Anticommutation bounds for the Kitaev model in a field on a square prism

With Pauli matrices X, Y, Z on 8 sites, H is the sum of
2XᵢXⱼ on i–j = 1–5, 2–3, 4–8, 6–7
YᵢYⱼ on i–j = 1–4, 2–6, 3–7, 5–8
ZᵢZⱼ on i–j = 1–2, 3–4, 5–6, 7–8
−2Zᵢ on every site
Bound its lowest eigenvalue E₀.

Bounds, including those on the stars' eigenvalues, are rounded outwards (lower ones down, upper ones up). Percentages come from the printed bounds.

The 20 terms alone give E₀ ≥ −12×2 − 8×1 = −32. If strings P anticommute in pairs, (Σ cP)² = Σ c². Split H into such groups, and add up their minima:
  2X₁X₅ + Y₁Y₄ − 2Z₁ ≥ −3
  2X₂X₃ + Y₂Y₆ − 2Z₂ ≥ −3
  2X₄X₈ + Y₅Y₈ − 2Z₈ ≥ −3
  2X₆X₇ + Y₃Y₇ − 2Z₇ ≥ −3
  the 8 terms left, one by one, ≥ −12
So E₀ ≥ −4×3 − 4×1 − 4×2 ≥ −24.000.

Halving some terms between two groups does better:
  X₁X₅ + 0.5Y₁Y₄ − 2Z₁ ≥ −√5.25
  X₁X₅ + 0.5Y₅Y₈ − 2Z₅ ≥ −√5.25
  X₂X₃ + 0.5Y₂Y₆ − 2Z₂ ≥ −√5.25
  X₂X₃ + 0.5Y₃Y₇ − 2Z₃ ≥ −√5.25
  X₄X₈ + 0.5Y₁Y₄ − 2Z₄ ≥ −√5.25
  X₄X₈ + 0.5Y₅Y₈ − 2Z₈ ≥ −√5.25
  X₆X₇ + 0.5Y₂Y₆ − 2Z₆ ≥ −√5.25
  X₆X₇ + 0.5Y₃Y₇ − 2Z₇ ≥ −√5.25
  the 4 terms left, one by one, ≥ −4
So E₀ ≥ −8×√5.25 − 4×1 ≥ −22.331.

Or split H into stars, each with the field on a site and half of each of its bonds. Their lowest eigenvalues are at least −2.739 for {1…8}, so E₀ ≥ −21.912.

From above, take a stabilizer state with Z₁ = Z₂ = Z₃ = Z₄ = Z₅ = Z₆ = Z₇ = Z₈ = +1. Then Z₁Z₂ = Z₁·Z₂ = +1 (frustrated), Z₃Z₄ = Z₃·Z₄ = +1 (frustrated), Z₅Z₆ = Z₅·Z₆ = +1 (frustrated) and Z₇Z₈ = Z₇·Z₈ = +1 (frustrated). The other 8 terms average 0, as each anticommutes with one of these (X₁X₅ with Z₁, X₂X₃ with Z₂, X₄X₈ with Z₄, X₆X₇ with Z₆, Y₁Y₄ with Z₁, Y₂Y₆ with Z₂, Y₃Y₇ with Z₃, Y₅Y₈ with Z₅). So E₀ ≤ −8×2 + 4×1 = −12.

Diagonalization certifies −15.73188 ≤ E₀ ≤ −15.73187. Relative to that upper bound, the groups are 42% off, the stars 39% and the stabilizer state 24%. A moment bound minimizes ⟨H⟩ requiring only ⟨O†O⟩ ≥ 0, for O in the span of 1 and:
  the 24 single Paulis (13 moments after symmetry): E₀ ≥ −18.648, 19% off
  the 20 terms, knowing only which anticommute (Lovász): E₀ ≥ −21.909, 39% off
  the terms, with their true products (28 moments): E₀ ≥ −15.888, 0.99% off
  + all strings on a site or bond (109 moments): E₀ ≥ −15.7387, 0.043% off
  + products of touching terms (154 moments, 0.1 s): E₀ ≥ −15.7342, 0.015% off
  + products of any two terms (371 moments, 2 s): E₀ ≥ −15.73188, <0.001% off

Uncertified means of each type of term:
term | Lovász | last relaxation | a ground state
XX | −0.365 | −0.603 | −0.603
YY | −0.183 | −0.306 | −0.306
ZZ | −0.913 | 0.503 | 0.503
Z | 0.913 | 0.731 | 0.731